Bazley against Temple for masses 3, 1 and 20 and charges −3/4, −1 and 10

In the 3D continuum (ħ = 1), three particles with masses 3, 1 and 20 and charges −3/4, −1 and 10 have
H = p₁²/6 + p₂²/2 + p₃²/40 + 3/(4r₁₂) − 15/(2r₁₃) − 10/r₂₃.
E is the bottom of the spectrum at zero total momentum.

Final and intermediate bounds are rounded outwards (lower ones down, upper ones up), with the masses around a fixed centre rounded up. Gaps come from the printed bounds.

1. Bazley's projection. Since p₃² = (p₁ + p₂)² = p₁²/2 − p₂² + 2((1/2)p₁ + p₂)², the kinetic energy is at least that of masses 2.80 and 1.06 around a fixed centre. Without 3/(4r₁₂) the ground state is exp(−21r₁₃ − 10.6r₂₃), at −315/4 − 53 = −527/4, and the next level is 159/4 higher. That alone gives E ≥ −131.75. The bare ground state has ⟨r₁₂⟩ = 3/42 + 3/21.2 − (3·21² + 7·21·10.6 + 3·10.6²)/(2·31.6³) ≤ 0.1620, so by Cauchy–Schwarz 3/(4r₁₂) is at least (3/4)/0.1620 times its projector. That lifts this one state and leaves the next level where it is.
E ≥ −527/4 + min((3/4)/0.1620, 159/4) = −13729/108 ≥ −127.121. It also shows that H's second level is at least −92.

2. Unscreened exponents. For ψ = exp(−19.6r₁₃ − 9.52r₂₃),
Hψ/ψ = −1136359/9375 + 1/(75r₁₃) − 0.004/r₂₃ + 3/(4r₁₂) − 9.3296·cos θ, with θ the angle at 3.
1/r₁₃ has mean and standard deviation 19.6, and 1/r₂₃ has 9.52; cos θ has mean 0 and variance 1/3. These are independent. Particle 2's cloud has the potential 1/r − (9.52 + 1/r)e^(−19.04r), and ⟨1/r₁₂²⟩ = ∫k dk/((1 + k²/1536.64)(1 + k²/362.5216))².
⟨1/r₁₂⟩ = 19.6·9.52·(19.6² + 3·19.6·9.52 + 9.52²)/29.12³ ≈ 7.81767
⟨1/r₁₂²⟩ = 2·186.592²·474.7904/293.5296² − 8·186.592⁴·ln(19.6/9.52)/293.5296³ ≈ 106.819, so Var(1/r₁₂) ≈ 45.703
⟨1/(r₁₂r₁₃)⟩ = 19.6²·9.52·38.64/29.12² ≈ 166.649, so their covariance is about 13.423
⟨1/(r₁₂r₂₃)⟩ = 9.52²·19.6·48.72/29.12² ≈ 102.060, so their covariance is about 27.636
⟨cos θ/r₁₂⟩ = 186.592²/29.12³ ≈ 1.4100
H's mean is −1136359/9375 + (1/75)·19.6 − 0.004·9.52 + (3/4)·7.81767, between −115.126 and −115.125, so E ≤ −115.125. Its variance, about ((1/75)·19.6)² + (0.004·9.52)² + 9.3296²/3 + (9/16)·45.703 + 0.02·13.423 − 0.006·27.636 − 13.9944·1.4100, is at most 35.17.
Temple's inequality, mean − variance/(second level − mean), gives E ≥ −115.126 − 35.17/(115.125 − 92) ≥ −116.647.

3. Screened exponents. For ψ = exp(−19.4r₁₃ − 9r₂₃),
Hψ/ψ = −171991/1500 − 19/(300r₁₃) − 0.55/r₂₃ + 3/(4r₁₂) − 8.73·cos θ.
1/r₁₃ has mean and standard deviation 19.4, and 1/r₂₃ has 9.
⟨1/r₁₂⟩ = 19.4·9·(19.4² + 3·19.4·9 + 9²)/28.4³ ≈ 7.478751
⟨1/r₁₂²⟩ = 2·174.6²·457.36/295.36² − 8·174.6⁴·ln(19.4/9)/295.36³ ≈ 98.03325, so Var(1/r₁₂) ≈ 42.102
⟨1/(r₁₂r₁₃)⟩ = 19.4²·9·37.4/28.4² ≈ 157.0655, so their covariance is about 11.978
⟨1/(r₁₂r₂₃)⟩ = 9²·19.4·47.8/28.4² ≈ 93.12750, so their covariance is about 25.819
⟨cos θ/r₁₂⟩ = 174.6²/28.4³ ≈ 1.3309
H's mean is −171991/1500 − (19/300)·19.4 − 0.55·9 + (3/4)·7.478751, between −115.231 and −115.230, so E ≤ −115.230. Its variance, about ((19/300)·19.4)² + (0.55·9)² + 8.73²/3 + (9/16)·42.102 − 0.095·11.978 − 0.825·25.819 − 13.095·1.3309, is at most 35.24.
Temple's inequality gives E ≥ −115.231 − 35.24/(115.230 − 92) ≥ −116.749.

4. Retuned exponents, aimed at Temple's bound. For ψ = exp(−19.5r₁₃ − 9.3r₂₃),
Hψ/ψ = −118.2885 − 0.025/r₁₃ − 0.235/r₂₃ + 3/(4r₁₂) − 9.0675·cos θ.
1/r₁₃ has mean and standard deviation 19.5, and 1/r₂₃ has 9.3.
⟨1/r₁₂⟩ = 19.5·9.3·(19.5² + 3·19.5·9.3 + 9.3²)/28.8³ ≈ 7.67363
⟨1/r₁₂²⟩ = 2·181.35²·466.74/293.76² − 8·181.35⁴·ln(19.5/9.3)/293.76³ ≈ 103.033, so Var(1/r₁₂) ≈ 44.148
⟨1/(r₁₂r₁₃)⟩ = 19.5²·9.3·38.1/28.8² ≈ 162.440, so their covariance is about 12.804
⟨1/(r₁₂r₂₃)⟩ = 9.3²·19.5·48.3/28.8² ≈ 98.2116, so their covariance is about 26.847
⟨cos θ/r₁₂⟩ = 181.35²/28.8³ ≈ 1.3768
H's mean is −118.2885 − 0.025·19.5 − 0.235·9.3 + (3/4)·7.67363, between −115.207 and −115.206, so E ≤ −115.206. Its variance, about (0.025·19.5)² + (0.235·9.3)² + 9.0675²/3 + (9/16)·44.148 − 0.0375·12.804 − 0.3525·26.847 − 13.60125·1.3768, is at most 28.59.
Temple's inequality gives E ≥ −115.207 − 28.59/(115.206 − 92) ≥ −116.440.

Result: −116.440 ≤ E ≤ −115.230. Relative to the trial state's total binding, 115.230, the gaps are 14.3% (no repulsion), 10.3% (Bazley), 1.2% (Temple, unscreened exponents), 1.3% (Temple, screened exponents) and 1.1% (Temple, retuned exponents). A large basis gives −115.325 (uncertified), 1.115 above the lower bound and 0.095 below the upper. By Eckart's inequality, the ground state's weight in exp(−19.4r₁₃ − 9r₂₃) is at least (115.230 − 92)/(116.440 − 92) ≥ 0.950.

Second case. Three particles with masses 3, 1 and 20 and charges −1, −1 and 20 have
H = p₁²/6 + p₂²/2 + p₃²/40 + 1/r₁₂ − 20/r₁₃ − 20/r₂₃.

1. Bazley's projection. Since p₃² = (p₁ + p₂)² = 0.6p₁² − 3p₂²/2 + (5/2)(0.4p₁ + p₂)², the kinetic energy is at least that of masses 2.76 and 1.09 around a fixed centre. Without 1/r₁₂ the ground state is exp(−55.2r₁₃ − 21.8r₂₃), at −552 − 218 = −770, and the next level is 327/2 higher. That alone gives E ≥ −770. The bare ground state has ⟨r₁₂⟩ = 3/110.4 + 3/43.6 − (3·55.2² + 7·55.2·21.8 + 3·21.8²)/(2·77³) ≤ 0.07519, so by Cauchy–Schwarz 1/r₁₂ is at least 1/0.07519 times its projector.
E ≥ −770 + min(1/0.07519, 327/2) ≥ −756.71. It also shows that H's second level is at least −606.5.

2. Unscreened exponents. For ψ = exp(−52.2r₁₃ − 19r₂₃),
Hψ/ψ = −711.786 + 0.01/r₁₃ − 0.05/r₂₃ + 1/r₁₂ − 49.59·cos θ, with θ the angle at 3.
1/r₁₃ has mean and standard deviation 52.2, and 1/r₂₃ has 19; cos θ has mean 0 and variance 1/3. These are independent. Particle 2's cloud has the potential 1/r − (19 + 1/r)e^(−38r), and ⟨1/r₁₂²⟩ = ∫k dk/((1 + k²/10899.36)(1 + k²/1444))².
⟨1/r₁₂⟩ = 52.2·19·(52.2² + 3·52.2·19 + 19²)/71.2³ ≈ 16.65504
⟨1/r₁₂²⟩ = 2·991.8²·3085.84/2363.84² − 8·991.8⁴·ln(52.2/19)/2363.84³ ≈ 494.1801, so Var(1/r₁₂) ≈ 216.79
⟨1/(r₁₂r₁₃)⟩ = 52.2²·19·90.2/71.2² ≈ 921.1729, so their covariance is about 51.780
⟨1/(r₁₂r₂₃)⟩ = 19²·52.2·123.4/71.2² ≈ 458.7044, so their covariance is about 142.26
⟨cos θ/r₁₂⟩ = 991.8²/71.2³ ≈ 2.7253
H's mean is −711.786 + 0.01·52.2 − 0.05·19 + 16.65504, between −695.56 and −695.55, so E ≤ −695.55. Its variance, about (0.01·52.2)² + (0.05·19)² + 49.59²/3 + 216.79 + 0.02·51.780 − 0.1·142.26 − 99.18·2.7253, is at most 754.3.
Temple's inequality, mean − variance/(second level − mean), gives E ≥ −695.56 − 754.3/(695.55 − 606.5) ≥ −704.04.

3. Screened exponents. For ψ = exp(−52r₁₃ − 18.4r₂₃),
Hψ/ψ = −261004/375 − 1/(15r₁₃) − 0.68/r₂₃ + 1/r₁₂ − 47.84·cos θ.
1/r₁₃ has mean and standard deviation 52, and 1/r₂₃ has 18.4.
⟨1/r₁₂⟩ = 52·18.4·(52² + 3·52·18.4 + 18.4²)/70.4³ ≈ 16.21467
⟨1/r₁₂²⟩ = 2·956.8²·3042.56/2365.44² − 8·956.8⁴·ln(52/18.4)/2365.44³ ≈ 469.3349, so Var(1/r₁₂) ≈ 206.42
⟨1/(r₁₂r₁₃)⟩ = 52²·18.4·88.8/70.4² ≈ 891.4401, so their covariance is about 48.277
⟨1/(r₁₂r₂₃)⟩ = 18.4²·52·122.4/70.4² ≈ 434.7855, so their covariance is about 136.44
⟨cos θ/r₁₂⟩ = 956.8²/70.4³ ≈ 2.6238
H's mean is −261004/375 − (1/15)·52 − 0.68·18.4 + 16.21467, between −695.78 and −695.77, so E ≤ −695.77. Its variance, about ((1/15)·52)² + (0.68·18.4)² + 47.84²/3 + 206.42 − (2/15)·48.277 − 1.36·136.44 − 95.68·2.6238, is at most 694.9.
Temple's inequality gives E ≥ −695.78 − 694.9/(695.77 − 606.5) ≥ −703.57.

Result: −703.57 ≤ E ≤ −695.77. Relative to the trial state's total binding, 695.77, the gaps are 10.7% (no repulsion), 8.8% (Bazley), 1.2% (Temple, unscreened exponents) and 1.1% (Temple, screened exponents). A large basis gives −696.31 (uncertified). By Eckart's inequality, the ground state's weight in exp(−52r₁₃ − 18.4r₂₃) is at least (695.77 − 606.5)/(703.57 − 606.5) ≥ 0.919.